Exact dimer ground states of a spin-(½, ½, 1, 1) chain with two dimers per cell

Each cell n ∈ ℤ has spins aₙ, bₙ, cₙ and dₙ of lengths ½, ½, 1 and 1 (ħ = 1), in that order. With Tₙ = aₙ + bₙ and Uₙ = cₙ + dₙ,

H = D + λV, D = Σₙ [0.5 Tₙ² + Uₙ²], V = Σₙ [dₙ·Tₙ + dₙ·Uₙ₊₁].

Singlets on these dimers have energy 0. Bracket the range −λ₋ ≤ λ ≤ λ₊ in which no state is lower.

Bounds are rounded outwards (lower ones down, upper ones up), but values after ≈ are rounded to the nearest. Percentages come from the printed bounds.

If C is a spin, or a sum of spins, outside a dimer of total spin T, and has length at most ℓ, then −r T²/2 ≤ C·T ≤ ℓ T²/2, with r = 1 for ℓ = ½ and ℓ + 1 otherwise, the triplet being the worst case. H ≥ 0 as long as each dimer's term in D pays for its terms in λV.

For λ > 0, the terms of V, grouped by dimer, obey dₙ·Tₙ ≥ −2 Tₙ²/2 and dₙ₋₁·Uₙ ≥ −2 Uₙ²/2, so λ₊ ≥ 1/2. H is also the sum of the translates of

0.5 T₂² + U₂² + λ[d₂·T₂ + d₁·U₂],

which on d₁…d₂ first turns negative at |λ| = 1.0000 for total spin 0, 0.9414 for 1, 1.3298 for 2 and 16.0924 for 3 (and no sooner for any other), so λ₊ ≥ 0.941.

Any state with ⟨λV⟩ < 0 wins once |λ| > ⟨D⟩/|⟨V⟩|. Trial states that gained little or nothing are left out. As a product state that repeats every cell, couple b₁ + c₁ (spin 3/2) with d₁ to total spin ½, pointing up, so that ⟨b₁·d₁⟩ = −5/6, ⟨c₁·d₁⟩ = −5/3, ⟨bᶻ₁⟩ = 5/18, ⟨cᶻ₁⟩ = 5/9 and ⟨dᶻ₁⟩ = −1/3; point a₁ up. Per cell this has ⟨D⟩ = 14/9 and ⟨V⟩ = −29/27, so λ₊ ≤ 42/29 ≈ 1.4483. The best state of a finite run, with singlets elsewhere, gives λ₊ ≤ 1.2899 on a₁…d₁ (total spin 1) and 1.1558 on c₁…d₂ (1). Matrix-product states of bond dimension χ give λ₊ ≤ 2.0866/1.8112 ≤ 1.1521 (χ = 4), 2.0111/1.8060 ≤ 1.1136 (χ = 8) and 1.9677/1.7702 ≤ 1.1116 (χ = 16). Sharing each term among its copies in a cluster, equally or optimally, gives these lower bounds on λ₊:

best cluster tried of each length | equal shares | optimized | short of 1.1116 by | time
d₁…d₂ | 0.941 | 0.941 | 15% | 0.03 s
c₁…d₂ | 0.823 | 0.956 | 14% | 0.04 s
b₁…d₂ | 0.823 | 0.956 | 14% | 0.07 s
a₁…d₂ | 0.905 | 1.026 | 7.7% | 0.2 s
d₁…d₃ | 0.941 | 1.053 | 5.3% | 1 s
d₁…a₄ | 0.941 | 1.053 | 5.3% | 7 s

So 1.053 ≤ λ₊ ≤ 1.1116. The lower bound comes from the row d₁…d₃, and the upper from the state with χ = 16, by separate certificates that are not printed.

For λ < 0, the terms of −V, grouped by dimer, obey −dₙ·Tₙ ≥ −Tₙ²/2 and −dₙ₋₁·Uₙ ≥ −Uₙ²/2, so λ₋ ≥ 1. H is also the sum of the translates of

0.5 T₂² + U₂² + λ[d₂·T₂ + d₁·U₂],

which on d₁…d₂ first turns negative at |λ| = 2.1375 for total spin 0, 1.6239 for 1, 1.3395 for 2 and 1.6912 for 3 (and no sooner for any other), so λ₋ ≥ 1.339.

As a product state that repeats every cell, couple b₁ + d₁ (spin 3/2) with c₁ to total spin ½, pointing up, so that ⟨b₁·c₁⟩ = −5/6, ⟨c₁·d₁⟩ = −5/3, ⟨bᶻ₁⟩ = 5/18, ⟨dᶻ₁⟩ = 5/9 and ⟨cᶻ₁⟩ = −1/3; point a₁ up. Per cell this has ⟨D⟩ = 14/9 and ⟨V⟩ = 73/81, so λ₋ ≤ 126/73 ≈ 1.7260. Finite runs give λ₋ ≤ 1.6686 on a₁…d₁ (total spin 1) and 1.5164 on c₁…d₂ (1). Matrix-product states give λ₋ ≤ 1.8567/1.2536 ≤ 1.4811 (χ = 4), 1.7358/1.2127 ≤ 1.4314 (χ = 8) and 1.7172/1.2029 ≤ 1.4276 (χ = 16). Clusters give these lower bounds on λ₋:

best cluster tried of each length | equal shares | optimized | short of 1.4276 by | time
d₁…d₂ | 1.339 | 1.339 | 6.2% | 0.02 s
c₁…d₂ | 1.179 | 1.346 | 5.7% | 0.03 s
b₁…d₂ | 1.179 | 1.346 | 5.7% | 0.06 s
a₁…d₂ | 1.249 | 1.364 | 4.5% | 0.2 s
d₁…d₃ | 1.339 | 1.387 | 2.8% | 2 s
d₁…a₄ | 1.339 | 1.387 | 2.8% | 8 s

So 1.387 ≤ λ₋ ≤ 1.4276. The lower bound comes from the row d₁…d₃, and the upper from the state with χ = 16, by separate certificates that are not printed.